Delsarte–Yudin bounds for 44 particles on the sphere S¹⁰ with the softened repulsion 1/(r² + 1.5)

N = 44 classical particles lie on the unit sphere in ℝ¹¹, and r is the chord between two. The energy E sums 1/(r² + 1.5) over all 946 pairs, and E₀ is its minimum.

Bounds are rounded outwards (lower ones down, upper ones up). Gaps come from the printed bounds, and shares of the gap are rounded so that they add up.

With t = x·y = 1 − r²/2, a pair has f(t) = 1/(3.5 − 2t). The zonal polynomials of S¹⁰ are P₁ = t, P₂ = (11t² − 1)/10, P₃ = (13t³ − 3t)/10, P₄ = (65t⁴ − 26t² + 1)/40, … By the addition theorem, each structure factor S_k = 1 + (1/22) Σ_pairs P_k(t) is a sum of squares. For h = Σ c_k P_k,
E = 968 c₀ − 22 h(1) + Σ_pairs (f − h) + 22 Σ_(k≥1) c_k S_k,
so E₀ ≥ 968 c₀ − 22 h(1) if h ≤ f and c₁, c₂, … ≥ 0.

Where should h touch f? The uniform moments are ⟨t^j⟩ = 0, 1/11, 0, 3/143, … If S₁ to S_m vanished, a particle's 43 partners would have Σ t^j = 44⟨t^j⟩ − 1 = −1, 3, −1, −1/13, … up to j = m. Rule m, the Gauss or Radau quadrature for these sums, puts w partners at each root t of a polynomial. As f's derivatives are nonnegative, its Hermite interpolant there is an h ≤ f. Each has c_k ≥ 0, and proves E₀ ≥ 22 Σ w f. The last column is the rule's own 1 + Σ w P_(m+1)(t), which no real configuration can make negative. All entries are calculated from the unrounded t and w.
m | polynomial | t (w) | f(t) | lower bound | S_(m+1)
1 | 43t + 1 | −0.023 (43) | 0.2820 | 266.74 | −3.3
2 | (t + 1)(21t − 1) | −1 (2.91), 1/21 (40.09) | 0.1818, 0.2937 | 270.68 | −2.5
3 | 16t² + 5t − 1 | −0.451 (11.8), 0.139 (31.2) | 0.2272, 0.3103 | 271.9471 | 0.94
At m = 4 the rule needs w = −3.0 at t = −1. Rule 3 has S₅ = 1.7, S₆ = 0.97, S₇ = 0.70, S₈ = 1.0, S₉ = 1.1, and nothing negative up to k = 16, so by duality those degrees add nothing.

For an explicit h of degree 3, round the nodes to −0.45, −0.45, 0.15, 0.15 (doubled where h is tangent). Calculated unrounded and shown to 7 decimals, f's divided differences are
order 0: 0.2272727, 0.2272727, 0.3125, 0.3125
order 1: 0.1033058, 0.1420455, 0.1953125
order 2: 0.0645661, 0.0887784
order 3: 0.0403538
h = 0.2272727 + 0.1033058(t + 0.45) + 0.0645661(t + 0.45)² + 0.0403538(t + 0.45)²(t − 0.15)
= 0.2856092 + 0.1641392t + 0.0948315t² + 0.0403538t³
= 0.2942303 + 0.1734516 P₁ + 0.0862104 P₂ + 0.0310414 P₃.
Here f − h = (t + 0.45)²(t − 0.15)² f⁽⁴⁾(ξ)/24 ≥ 0, h(1) = 0.5849337 and E₀ ≥ 271.946.

The best of 1000 numerical descents has, numerically, 5 kinds of site (16 + 8 + 8 + 8 + 4), with t from −0.658 to 0.315. Its verified energy gives 271.9471 ≤ E₀ ≤ 271.9801. Random positions average 278.990, so the correlation energy (the amount that the upper bound saves) is 7.010. Relative to the correlation energy, the gap is 75% at degree 1, 19% at 2 and 0.47% at 3.

Of the remaining gap of 0.0330, Σ (f − h) supplies 94.8% (all shares are uncertified, and from unrounded values). Here the trial's pairs are assigned to the relaxed optimum's nearest shell in t:
r | partners, relaxed | partners, trial | share of gap
1.313 | 31.2 | 31.73 | 58.4%
1.704 | 11.8 | 11.27 | 36.4%
The S_k supply 5.2%. Forbidding P_k at degree 3 adds the last column to the relative gap. A 0 means zero within the solvers' tolerance.
k | c_k | relaxed S_k | trial S_k | share of gap | loss
1 | 0.173 | 0 | 0 | 0% | 901%
2 | 0.0858 | 0 | 0.00036 | 2.1% | 74%
3 | 0.0306 | 0 | 0.0015 | 3.1% | 18%

No slack term can exceed the gap, so a ground state has every r ≥ 0.58 (by interval bounds on the last f − h; the trial's least is 1.170) and S₁ ≤ 0.0330/(22c₁) ≤ 0.0087, or |Σx| ≤ 0.62.